Weighted clusters for the spin-1 bilinear-biquadratic model on the square-kagome lattice with the diagonals of its squares, J = (1, 1, 1), b = −1

Spins 1 sit on the infinite square-kagome lattice with the diagonals of its squares. Its 2D cell has six sites (A1 to A4, B1, B2), and B2(−1,0) is B2 shifted by (−1,0) cells. Each cell's 14 bonds form three symmetry classes:
class 1, J₁ = 1: A1–B1, A1–B2(−1,0), A2–B1(0,−1), A2–B2, A3–B1(0,−1), A3–B2(−1,0), A4–B1, A4–B2 (making a connected net)
class 2, J₂ = 1: A1–A3, A1–A4, A2–A3, A2–A4 (making squares)
class 3, J₃ = 1: A1–A2, A3–A4 (diagonals, making dimers)
H = Σ J [Sᵢ·Sⱼ + b (Sᵢ·Sⱼ)²] counts each bond once, with b = −1 and ħ = 1. Bound the ground-state energy per site, e.

Bounds are rounded outwards (lower ones down, upper ones up). Gaps and percentages come from the printed numbers.

Let c₁, c₂, c₃ be the means of ⟨S·S⟩ over each class and q₁, q₂, q₃ those of ⟨(S·S)²⟩ over each class. Then e = (4/3)c₁ + (2/3)c₂ + (1/3)c₃ − (4/3)q₁ − (2/3)q₂ − (1/3)q₃. One bond has S·S = −2, −1, 1 at total spin 0, 1, 2, with levels −6, −2, 0. Term by term, e ≥ −(7/3) × 6 = −14.0000.

Any state bounds e from above. These repeat a unit along the given cell vectors, perhaps with commuting or disjoint gates on top, so that interval arithmetic can evaluate them on the infinite lattice.
optimized unit | repeated by | e ≤
twelve unentangled spins | (1,1) (1,−1) | −5.1893
one 10-site, one 8-site and one 6-site cluster | (2,0) (0,2) | −6.1510
one 10-site, one 8-site and one 6-site cluster joined by seven 3-site gates | (2,0) (1,−2) | −6.3307

For Anderson's cluster bound, spread one cell's total couplings, 8 for c₁, 4 for c₂, 2 for c₃, −8 for q₁, −4 for q₂ and −2 for q₃, over the matching terms in a cluster, to make an operator W. Averaged over its symmetry copies, ⟨W⟩ = 6e in the ground state, so e ≥ λ/6 for its lowest eigenvalue λ. The weights can be tuned, and other terms added with weights that cancel over equivalent places, since neither changes that average. These are five of 29 clusters tried with tuned weights, each the best trade-off of bound and simplicity in its size range, except IV, picked as a weaker contrast:
I, a class-1 bond with three of its six neighbours: A1, B1, A4, A2, B2(−1,0)
II, A1 with its five neighbours: A1, A2, A3, A4, B1, B2(−1,0)
III, a class-1 bond with its six neighbours: A1, B1, A4, A3, A2, B2(−1,0), A3(0,1), A2(0,1)
IV, a tetrahedron with its four neighbours: A1, A2, A3, A4, B1, B2, B1(0,−1), B2(−1,0)
V, a tetrahedron with its four neighbours and two further sites: A1, A2, A3, A4, B1(0,−1), B1, B2, B2(−1,0), A1(0,−1), A4(0,−1)

The table has certified lower bounds on e, with the number of free weights in brackets. The gap is from a row's best bound to the best trial state's energy, relative to 3.2196, that state's depth below the infinite-temperature energy −28/9.
cluster | sites | bonds by class | equal weights | tuned weights | added pair terms | added four-site terms | gap | seconds
I | 5 | 3+2+1 | −8.1727 | −7.1888 (6) | −7.1169 (10) | −7.1146 (11) | 24% | 0.1
II | 6 | 4+4+2 | −7.8711 | −6.9356 (6) | −6.9339 (8) | −6.8988 (14) | 18% | 0.3
III | 8 | 6+5+2 | −7.2664 | −6.8018 (20) | −6.7566 (34) | −6.7453 (105) | 13% | 17
IV | 8 | 8+4+2 | −6.8757 | none free | none free | none free | 17% | <0.1
V | 10 | 10+5+2 | −6.9418 | −6.6769 (14) | −6.6484 (24) | not run | 9.9% | 25
On V, tuned weights close 43% of the gap from −6.9418 and added pair terms 4.7%.

Number the sites of IV from 1 to 8. Equal weights put 1 for c₁ on 1–5, 1–8, 2–6, 2–7, 3–7, 3–8, 4–5, 4–6; 1 for c₂ on 1–3, 1–4, 2–3, 2–4; 1 for c₃ on 1–2, 3–4; −1 for q₁ on 1–5, 1–8, 2–6, 2–7, 3–7, 3–8, 4–5, 4–6; −1 for q₂ on 1–3, 1–4, 2–3, 2–4; −1 for q₃ on 1–2, 3–4. For total Sᶻ = 0, 1, 2, 3, 4, W's lowest levels are −41.2536, −40.1226, −40.1226, −34.7207, −33.5506, and no other sector goes below the least of them. Interval Cholesky factorization proves W ≥ −41.2537, so e ≥ −6.8757.

The best lower bound is the table's entry for V with added pair terms, whose certificate isn't printed. So −6.6484 ≤ e ≤ −6.3307, which is 1.1414 to 1.4591 below the unentangled state's −5.1893. Diagonalizing 12 sites with periods (1,1) (1,−1) gives an uncertified −6.6220.
uncertified mean | optimum of cluster V | best trial state | difference × coefficient in e
c₁ | −0.6918 | −0.5570 | 0.1797
c₂ | −0.1919 | −0.2394 | −0.0317
c₃ | −0.8021 | −0.6710 | 0.0437
q₁ | 2.3685 | 2.2512 | 0.1564
q₂ | 2.0125 | 2.0949 | −0.0549
q₃ | 2.4927 | 2.4198 | 0.0243
The last column adds up to 0.3175, which differs from cluster V's gap of 0.3177 owing to rounding.

Retuning cluster III, without added terms, at other values of b gives these bounds, beside some of its uncertified means:
b | e ≥ | q₁ | q₂ | q₃
−1.75 | −10.8913 | 2.42 | 2.11 | 2.54
−1.5 | −9.5218 | 2.42 | 2.09 | 2.56
−1.25 | −8.1575 | 2.41 | 2.05 | 2.59
−0.75 | −5.4602 | 2.37 | 1.90 | 2.71
−0.5 | −4.1468 | 2.29 | 1.74 | 2.81
0 | −1.7899 | 1.87 | 1.20 | 2.63
Used as a trial state at another b, the original ground state has energy e + ((4/3)q₁ + (2/3)q₂ + (1/3)q₃)(b + 1), which can't be below that row's bound. Since e ≤ −6.3307, b = 0 gives (4/3)q₁ + (2/3)q₂ + (1/3)q₃ ≥ (−1.7899 + 6.3307)/1 ≥ 4.540 and b = −1.75 gives (4/3)q₁ + (2/3)q₂ + (1/3)q₃ ≤ (−10.8913 + 6.3307)/(−0.75) ≤ 6.081.